The head of the 2 ← 0 band of ⁸⁷Rb¹²⁷I

For the ¹Σ⁺ state of ⁸⁷Rb¹²⁷I, let ρ = r/(3.261 Å) > 0 be the scaled bond length and z = 1 − 1/ρ. At rotational quantum number J, in cm⁻¹,

H_J = 0.03073(−d²/dρ² + J(J + 1)/ρ²) + V, V = 142000z² − 204000z³ − 68000z⁴ − 181000z⁵ + 10000000z⁶.

The constant B = 0.03073 belongs to the reduced mass 51.583 u. V was fitted to CCSD(T)/def2-TZVPP energies from 2.99 to 3.66 Å (rms error 0.3 cm⁻¹ about its unrounded minimum) and made to keep a single well outside that range; the rounded numbers define H_J.

Its eigenvalues are E(v, J), v = 0, 1, …. The R branch has lines R(J) = E(2, J + 1) − E(0, J). Find a J at which they stop rising and turn back, and prove it. All claims are about this model, not about experiment.

Bounds, including derived ones, are rounded outwards (lower ones down, upper ones up). Widths come from the rounded bounds, not all of which are printed.

An uncertified grid solution has rotational constants B₀ = 0.0306777 and B₂ = 0.0304678. With m = J + 1 the lines are then near 262.08 + 0.0611455m − 0.0002099m², highest at J ≈ 144.7. The centrifugal term −4Dm³, with D = 0.03073²/142000 = 6.65×10⁻⁹, moves this to 140.8, and the grid's own lines peak at J = 140. A proof needs opposite signs for

R(140) − R(139) = E(2, 141) − E(2, 140) − E(0, 140) + E(0, 139),
R(141) − R(140) = E(2, 142) − E(2, 141) − E(0, 141) + E(0, 140).

Upper bounds alone decide neither. Sharp lower bounds up to v = 2 need a rough one on v = 3. Sturm's theorem gives V ≥ 112500z² − 1 on z < 1. This Kratzer potential has the exact levels 112500·(1 − g/n²) − 1, with g = 112500/0.03073 = 3660917.67 and n = v + ½ + √(g + (J + ½)²). Hence E(3, 139) ≥ 1001 (n = 1921.931109), E(3, 140) ≥ 1009.5 (n = 1922.004084), E(3, 141) ≥ 1018 (n = 1922.077577) and E(3, 142) ≥ 1026.6 (n = 1922.151589).

At J = 141, the 3 functions ρ^(2125.5 + k) exp(−2110ρ), k = 0, 1, 2, have Ritz values θ = 677.5293, 806.8430, 935.4649, rounded up. The residuals (H − θᵢ)φᵢ of the Ritz vectors have the Gram matrix

G ≈ [3.1703, −0.59623, 0.18667; −0.59623, 12.832, −2.3377; 0.18667, −2.3377, 31.470].

The distances to 1018 are d = 340.47, 211.16, 82.535. Lehmann's lower bounds are the eigenvalues of the matrix form of Temple's formula,

θᵢδᵢⱼ − Gᵢⱼ/√(dᵢdⱼ) ≈ [677.5199, 0.0022, −0.0011; 0.0022, 806.7822, 0.0177; −0.0011, 0.0177, 935.0835],

namely E(0, 141) ≥ 677.5199, E(1, 141) ≥ 806.7821 and E(2, 141) ≥ 935.0835.

The table's first two rows take their upper bounds from ρ^2125.5 to ρ^2127.5, times exp(−2110ρ), and each later row adds one power at either end. Widths of enclosures are relative to 2B = 0.06146, the spacing of lines near the band's origin. Bounds that are not printed are kept to 7 decimals. Lehmann's times leave out optimizing the Kratzer potential and the exponents.

lower bounds | width of E(0, 141) | width of E(2, 141) | R(140) − R(139) | R(141) − R(140) | time
Kratzer | 13500% | 54500% | [−42, 42] | [−42, 42] | 200 ms
Lehmann, 3 functions | 15% | 621% | [−0.40, 0.40] | [−0.40, 0.40] | 20 ms
Lehmann, 5 functions | 0.0067% | 615% | [−0.38, 0.38] | [−0.38, 0.38] | 30 ms
Lehmann, 7 functions | 0.00016% | 0.60% | [−0.00013, 0.00062] | [−0.00058, 0.00017] | 30 ms
Lehmann, 9 functions | 0.00016% | 0.0055% | [0.0002447, 0.0002513] | [−0.0002056, −0.0001981] | 40 ms
Lehmann, 11 functions | 0.00016% | 0.00049% | [0.0002478, 0.0002486] | [−0.0002020, −0.0002012] | 40 ms

Both signs are first decided with 9 functions. The last row gives

J | E(0, J) | E(2, J + 1) | R(J)
139 | [660.4285399, 660.4285400] | [926.8666060, 926.8666063] | [266.4380660, 266.4380664]
140 | [668.9449835, 668.9449836] | [935.3832978, 935.3832981] | [266.4383142, 266.4383146]
141 | [677.5211972, 677.5211973] | [943.9593099, 943.9593102] | [266.4381126, 266.4381130]

So the R branch of ⁸⁷Rb¹²⁷I turns back at J = 140, about 4.36 cm⁻¹ above the band's origin. The rigid estimate 144.7 is 5 lines too late, and the corrected one, 140.8, is 1 line too late.

Gaps and ratios use the printed bounds unless stated. Intermediate decimals and uncertified values are each rounded from full precision, but the formula for the lines and both estimates of J use the printed constants.